Borromean windows of AABC and its parts, in Yukawa wells

Particles move in the three-dimensional continuum at zero total momentum, with H = Σkᵢpᵢ² + gΣxᵢⱼ v(rᵢⱼ), p = −i∇ and v(r) = −exp(−r)/r. Here k = ħ²/2m is 1 for A, 1/2 for B and 1/3 for C, and x is 1.1 for AA, 1 for AB, 0.62 for AC and 0.44 for BC. Like particles are bosons. For AAB, AAC, ABC and AABC, numbered as written, bound the critical g above which H has negative spectrum. Which can be bound while none of their parts is?

Bounds are rounded outwards (lower ones down, upper ones up), which can only narrow a proved window. The table's ratios come from the printed bounds, and are also rounded outwards.

Counting nodes at zero energy shows that p² + gv first binds at g₀ ∈ [1.6798, 1.6799]. So a pair binds at g₀(kᵢ + kⱼ)/x, which is in [3.054, 3.055] for AA, [2.519, 2.520] for AB, [3.612, 3.613] for AC and [3.181, 3.182] for BC.
If the kinetic energy T is at least Σaᵢⱼpᵢⱼ², with each pᵢⱼ conjugate to rᵢⱼ, then H ≥ 0 for g ≤ g₀ min(a/x). The naive shares (kᵢ + kⱼ)/(number of bodies − 1) drop each pair's overall motion, and Hall and Post's (kᵢ + kⱼ)(mᵢ + mⱼ)/Σm do not. Better still, take a simplex with squared edges Dᵢⱼ, put (Dⱼₗ − Dᵢₗ)/2Dᵢⱼ of each spectator's pₗ into pᵢⱼ, match T whenever pᵢ = −pⱼ and the rest vanish, and tune D until a is nearly proportional to x. Shares and their equations are exact rationals, used unrounded, and decimals of a/x are rounded down. In the other direction, a trial state has negative energy above g = ⟨T⟩/⟨−Σxv⟩.

AAB. For AA and AB, the naive a/x = (10/11, 3/4) gives 1.259, and Hall and Post's (10/11, 9/8) gives 1.527. Edges D₁₂ = 30 and D₁₃ = 24 give p₁₂ = (p₁ − p₂)/2 and p₁₃ = (p₁ − p₃)/2 − (1/8)p₂. Matching needs
a₁₂ + (25/32) a₁₃ = 2
(1/4) a₁₂ + (73/64) a₁₃ = 3/2
so T = (142/121) p₁₂² + (128/121) (p₁₃² + p₂₃²). Now a/x ≥ (1.066, 1.057), and nothing binds up to 1.775. A Gaussian with ⟨r²⟩ ≈ (4.69, 3.79) has ⟨T⟩ ≤ 1.820 and ⟨Σxv⟩ ≤ −0.6323, so its energy is negative from g = 2.879.

AAC. For AA and AC, the naive a/x = (10/11, 1.075) gives 1.527, and Hall and Post's (8/11, 1.720) gives only 1.221. Edges D₁₂ = 23 and D₁₃ = 20 give p₁₂ = (p₁ − p₂)/2 and p₁₃ = (p₁ − p₃)/2 − (3/40)p₂. Matching needs
a₁₂ + 0.6613 a₁₃ ≈ 2
(1/4) a₁₂ + 1.1806 a₁₃ ≈ 1.333
so T ≈ 1.457 p₁₂² + 0.8208 (p₁₃² + p₂₃²). Now a/x ≥ (1.324, 1.323), and nothing binds up to 2.222. A Gaussian with ⟨r²⟩ ≈ (4.35, 3.82) has ⟨T⟩ ≤ 1.720 and ⟨Σxv⟩ ≤ −0.4788, so its energy is negative from g = 3.593.

ABC. For AB, AC and BC, the naive a/x = (3/4, 1.075, 0.9469) gives 1.259, and Hall and Post's (3/4, 1.433, 1.578) gives 1.259. Edges D₁₂ = 39, D₁₃ = 43 and D₂₃ = 34 give p₁₂ = (p₁ − p₂)/2 − (3/26)p₃, p₁₃ = (p₁ − p₃)/2 − (5/86)p₂ and p₂₃ = (p₂ − p₃)/2 + (1/17)p₁. Matching needs
a₁₂ + 0.3115 a₁₃ + 0.1946 a₂₃ ≈ 1.5
0.3787 a₁₂ + a₁₃ + 0.3123 a₂₃ ≈ 1.333
0.1479 a₁₂ + 0.1952 a₁₃ + a₂₃ ≈ 0.8333
so T ≈ 1.173 p₁₂² + 0.7276 p₁₃² + 0.5178 p₂₃². Now a/x ≥ (1.172, 1.173, 1.176), and nothing binds up to 1.968. A Gaussian with ⟨r²⟩ ≈ (4.06, 4.47, 3.59) has ⟨T⟩ ≤ 1.341 and ⟨Σxv⟩ ≤ −0.4211, so its energy is negative from g = 3.185.

AABC. For AA, AB, AC and BC, the naive a/x = (20/33, 1/2, 0.7168, 0.6313) gives 0.839, and Hall and Post's (0.5194, 9/14, 1.228, 1.352) gives 0.872. Edges D₁₂ = 62, D₁₃ = 50, D₁₄ = 54 and D₃₄ = 42 give p₁₂ = (p₁ − p₂)/2, p₁₃ = (p₁ − p₃)/2 − (3/25)(p₂ + p₄), p₁₄ = (p₁ − p₄)/2 − (2/27)(p₂ + p₃) and p₃₄ = (p₃ − p₄)/2 + (1/21)(p₁ + p₂). Matching needs
a₁₂ + 0.7688 a₁₃ + 0.6591 a₁₄ ≈ 2
(1/4) a₁₂ + 1.1444 a₁₃ + 0.3296 a₁₄ + 0.2046 a₃₄ ≈ 1.5
(1/4) a₁₂ + 0.3844 a₁₃ + 1.1814 a₁₄ + 0.2999 a₃₄ ≈ 1.333
0.2888 a₁₃ + 0.3628 a₁₄ + a₃₄ ≈ 0.8333
so T ≈ 0.9715 p₁₂² + 0.8739 (p₁₃² + p₂₃²) + 0.5410 (p₁₄² + p₂₄²) + 0.3847 p₃₄². Now a/x ≥ (0.8832, 0.8739, 0.8726, 0.8742), and nothing binds up to 1.465. A Gaussian with ⟨r²⟩ ≈ (4.77, 3.88, 4.19, 3.30) has ⟨T⟩ ≤ 2.315 and ⟨Σxv⟩ ≤ −0.9747, so its energy is negative from g = 2.376.

Sums of correlated Gaussians (their number and time in brackets) give upper bounds. The last column is the critical g relative to the g at which one of the cluster's pairs first binds, so it is at most 1.
cluster | critical g ≥ | ≤, small basis | ≤, large basis | ratio
AAB | 1.775 | 2.192 (8, 0.2 s) | 2.160 (32, 1.4 s) | [0.704, 0.858]
AAC | 2.222 | 2.746 (8, 0.2 s) | 2.700 (32, 1.6 s) | [0.727, 0.885]
ABC | 1.968 | 2.447 (8, 0.2 s) | 2.377 (32, 0.9 s) | [0.780, 0.944]
AABC | 1.465 | 1.957 (10, 0.4 s) | 1.918 (48, 4.3 s) | [0.581, 0.762]
AAB is bound with no bound part for 2.160 < g ≤ 2.519. AAC is bound with no bound part for 2.700 < g ≤ 3.054. ABC is bound with no bound part for 2.377 < g ≤ 2.519. AABC has negative spectrum before any pair does, but AAB is only excluded up to 1.775, so which of them binds first is undecided.